Choosing moments to bound the energy of an eight-site piece of the triangular lattice in the attractive Hubbard model

The sites, with one orbital each, lie on a triangular grid:

 1   2   3       4
       5   6   7
                 8

The nine nearest-neighbour bonds are 1–2–3, 5–6–7–8, 2–5, 3–5, 3–6 and 4–7. The Hamiltonian is H = −t Σ hᵢⱼ + Σ εᵢnᵢ + U Σ nᵢ↑nᵢ↓, where hᵢⱼ = Σσ (c†ᵢσ cⱼσ + h.c.) hops along a bond. Here t = 1 and U = −2, so energies are in units of t. The site energy εᵢ is 3 on sites 4 and 8, and 0 elsewhere.

E₀ is the lowest energy of this finite lattice model with nine electrons. Which of 10 families of constraints raise a lower bound on it most cheaply?

Bounds are rounded outwards (lower ones down, upper ones up). Unless stated otherwise, gaps and percentages come from the printed numbers.

The one-electron levels are −2.720, −1.161, −0.400, 0.837, 1, 1.836, 3 and 3.608, so nine free electrons leave an open shell, with one in the orbital at 1, at a total of −5.89. With the interaction, the best determinant found gives E₀ ≤ −12.33669, and a Lanczos vector of spin 1/2 over 3920 determinants gives E₀ ≤ −12.52318. Their difference, 0.18649, serves as the correlation energy.

A ground state chosen with total Sᶻ = ½ makes the matrix ⟨A†B⟩ positive semidefinite for A, B in any list of operators, and has ⟨A†(Σnᵢ − 9)⟩ = ⟨A†(Sᶻ − ½)⟩ = 0, so the least ⟨H⟩ under these conditions is a lower bound. The first list has 1, cᵢσ, nᵢ, nᵢ↑nᵢ↓, cᵢ↑cᵢ↓, the spins Sᵢ and their adjoints. Averaging over the four permutations of the sites that preserve H leaves 233 unknown moments, and the bound is −13.88854, which up to rounding is the free value plus U for four pairs. No state has the optimal moments found. They make site 2 empty, single and double with probabilities p₀ = 0.339, p₁ = 0.000 and p₂ = 0.661, for which Cauchy–Schwarz limits √(⟨h₁₂⟩² + ⟨h₂₃⟩² + ⟨h₂₅⟩²) to √(8p₁)(√p₀ + √p₂) = 0.00, yet they have √(0.738² + 0.876² + 0.876²) = 1.44.

At site 2 the equations of motion are
  [c₂↑, H] = −c₁↑ − c₃↑ − c₅↑ − 2n₂↓c₂↑,
  [n₂↓c₂↑, H] = −2n₂↓c₂↑ − (n₂↓c₁↑ − S⁻₂c₁↓ + c†₁↓c₂↑c₂↓) − (n₂↓c₃↑ − S⁻₂c₃↓ + c†₃↓c₂↑c₂↓) − (n₂↓c₅↑ − S⁻₂c₅↓ + c†₅↓c₂↑c₂↓).
They suggest some of these 10 candidates, each taken together with adjoints, spin-rotated images and i ↔ j:
- Hubbard operators: nᵢ↓cᵢ↑ on the 8 sites
- bond hops: c†ᵢσ cⱼσ′ on the 9 bonds
- spin-dressed electrons: Sᶻᵢcⱼ↑ + S⁻ᵢcⱼ↓ on the 9 bonds
- pair-dressed holes: c†ⱼ↓cᵢ↑cᵢ↓ on the 9 bonds
- spin-3/2 operators: S⁺ᵢcⱼ↓ on the 9 bonds
- distant spin dressings: Sᶻᵢcₖ↑ + S⁻ᵢcₖ↓ on the 8 pairs i, k two bonds apart
- distant pair dressings: c†ₖ↓cᵢ↑cᵢ↓ on the 8 pairs i, k two bonds apart
- three-site operators: the spin-½ parts of c†cc, one factor per site, on the 11 connected triples
- three-site density matrices: ρ ⪰ 0 on the 11 connected triples
- stationarity conditions: ⟨[H, A†B]⟩ = 0, true of any eigenstate, for A and B of the form cᵢ↑ or nᵢ↓cᵢ↑

Each round tries every candidate left. The table gives the share of the remaining gap that it closes, and in brackets the moments that it adds. Of those that close at least 2% and a third of the round's largest share, the best per added moment is kept. A row ends when its family is kept, and too large means over 3500 moments. We stop after six rounds. Figures for sets whose bounds aren't printed use unrounded values.

candidate | round 1 | round 2 | round 3 | round 4 | round 5 | round 6
Hubbard operators | 69% (98)
bond hops | 76% (383) | 52% (361)
spin-dressed electrons | 34% (273) | 33% (335) | 25% (276)
pair-dressed holes | 0% (231) | 35% (311) | 22% (270) | 29% (429) | 38% (309)
spin-3/2 operators | 5% (385) | 14% (452) | 16% (375) | 28% (457) | 27% (372) | 37% (501)
distant spin dressings | 10% (211) | 4% (266) | 10% (228) | 17% (423) | 15% (378) | 22% (510)
distant pair dressings | 0% (183) | 11% (251) | 7% (243) | 9% (419) | 15% (351) | 25% (489)
three-site operators | 15% (1410) | 17% (1710) | 44% (1502) | 62% (2001) | 68% (1790) | too large
three-site density matrices | 73% (1010) | 58% (948) | 56% (802) | 52% (702)
stationarity conditions | 0% (124) | 4% (90) | 15% (72) | 14% (72) | 18% (56) | 11% (56)

round | added | moments | largest block | seconds for the kept set | E₀ ≥ | gap/correlation energy
1 | Hubbard operators | 331 | 17 | 0.09 | −12.94319 | 225%
2 | bond hops | 692 | 39 | 0.3 | −12.72312 | 107%
3 | spin-dressed electrons | 968 | 39 | 0.9 | −12.67366 | 81%
4 | three-site density matrices | 1670 | 39 | 4.6 | −12.59612 | 39%
5 | pair-dressed holes | 1979 | 39 | 4.7 | −12.56826 | 24%
6 | spin-3/2 operators | 2480 | 45 | 8.7 | −12.55139 | 15%

The pair-dressed holes work together with the Hubbard operators: they raise the bound by under 0.001 in round 1, but by 0.148 in round 2. Once the Hubbard operators are in, the gain from bond hops falls from 1.044 to 0.22007. Leaving one family out of the final set multiplies its gap by 1.75 (Hubbard operators), 1.52 (bond hops), 1.63 (spin-dressed electrons), 2.5 (three-site density matrices), 1.90 (pair-dressed holes) and 1.60 (spin-3/2 operators).

Here are some uncertified moments of the optima found, beside the symmetry-averaged trial state's. Some spin correlations are left out.

moment | round 1 | round 2 | round 6 | trial state
⟨n₁⟩ | 1.757 | 1.733 | 1.778 | 1.872
⟨n₂⟩ | 1.274 | 1.238 | 1.246 | 1.333
⟨n₃⟩ | 1.414 | 1.436 | 1.375 | 1.188
⟨n₄⟩ | 0.073 | 0.077 | 0.073 | 0.074
⟨n₆⟩ | 1.307 | 1.313 | 1.350 | 1.482
⟨n₁↑n₁↓⟩ | 0.798 | 0.785 | 0.810 | 0.884
⟨n₂↑n₂↓⟩ | 0.485 | 0.452 | 0.449 | 0.505
⟨n₃↑n₃↓⟩ | 0.605 | 0.585 | 0.501 | 0.344
⟨n₄↑n₄↓⟩ | 0.004 | 0.005 | 0.003 | 0.003
⟨n₆↑n₆↓⟩ | 0.504 | 0.500 | 0.516 | 0.605
⟨h₁₂⟩ | 0.794 | 0.811 | 0.750 | 0.565
⟨h₂₃⟩ | 0.735 | 0.759 | 0.799 | 0.857
⟨h₃₅⟩ | 0.142 | 0.062 | 0.122 | 0.375
⟨h₃₆⟩ | 0.727 | 0.724 | 0.743 | 0.753
⟨h₄₇⟩ | 0.683 | 0.696 | 0.693 | 0.714
⟨S₁·S₂⟩ | – | – | −0.049 | −0.034
⟨S₂·S₃⟩ | – | – | −0.044 | −0.049
⟨S₃·S₅⟩ | – | – | 0.029 | 0.050
⟨S₃·S₆⟩ | – | – | −0.041 | −0.044

The mean occupations per one-electron orbital, each rounded on its own, are:

level | round 1 | round 2 | round 6 | trial state
−2.720 | 1.997 | 1.980 | 1.980 | 1.981
−1.161 | 1.989 | 1.985 | 1.979 | 1.980
−0.400 | 1.979 | 1.949 | 1.966 | 1.966
0.837 | 1.414 | 1.471 | 1.590 | 1.919
1.000 | 1.344 | 1.404 | 1.315 | 1.000
1.836 | 0.255 | 0.189 | 0.145 | 0.124
3.000 | 0.00007 | 0.000 | 0.0003 | 0.0003
3.608 | 0.022 | 0.021 | 0.025 | 0.029

With the multipliers checked in interval arithmetic, the families kept give −12.55139 ≤ E₀ ≤ −12.52318. For other values of U, here is the bracket with the first list and Hubbard operators, and the share of it that one more family closes. Families that would need 1800 moments or more in the original model are left out.

U | −8 | 1 | 2 | 4 | 8 | 16
E₀ ≤ | −35.196 | −2.874 | −0.080 | 4.368 | 9.768 | 18.560
E₀ ≥ | −36.137 | −2.950 | −0.275 | 3.427 | 8.427 | 17.044
bond hops | 35% | 47% | 37% | 28% | 23% | 16%
spin-dressed electrons | 27% | 80% | 76% | 69% | 68% | 72%
pair-dressed holes | 33% | 44% | 29% | 10% | 5% | 2%
spin-3/2 operators | 21% | 12% | 5% | 1% | 1% | 1%
distant spin dressings | 2% | 23% | 19% | 18% | 17% | 15%
distant pair dressings | 9% | 16% | 9% | 4% | 2% | 1%
three-site density matrices | 73% | 62% | 53% | 49% | 61% | 75%
stationarity conditions | 7% | 8% | 10% | 3% | 1% | 1%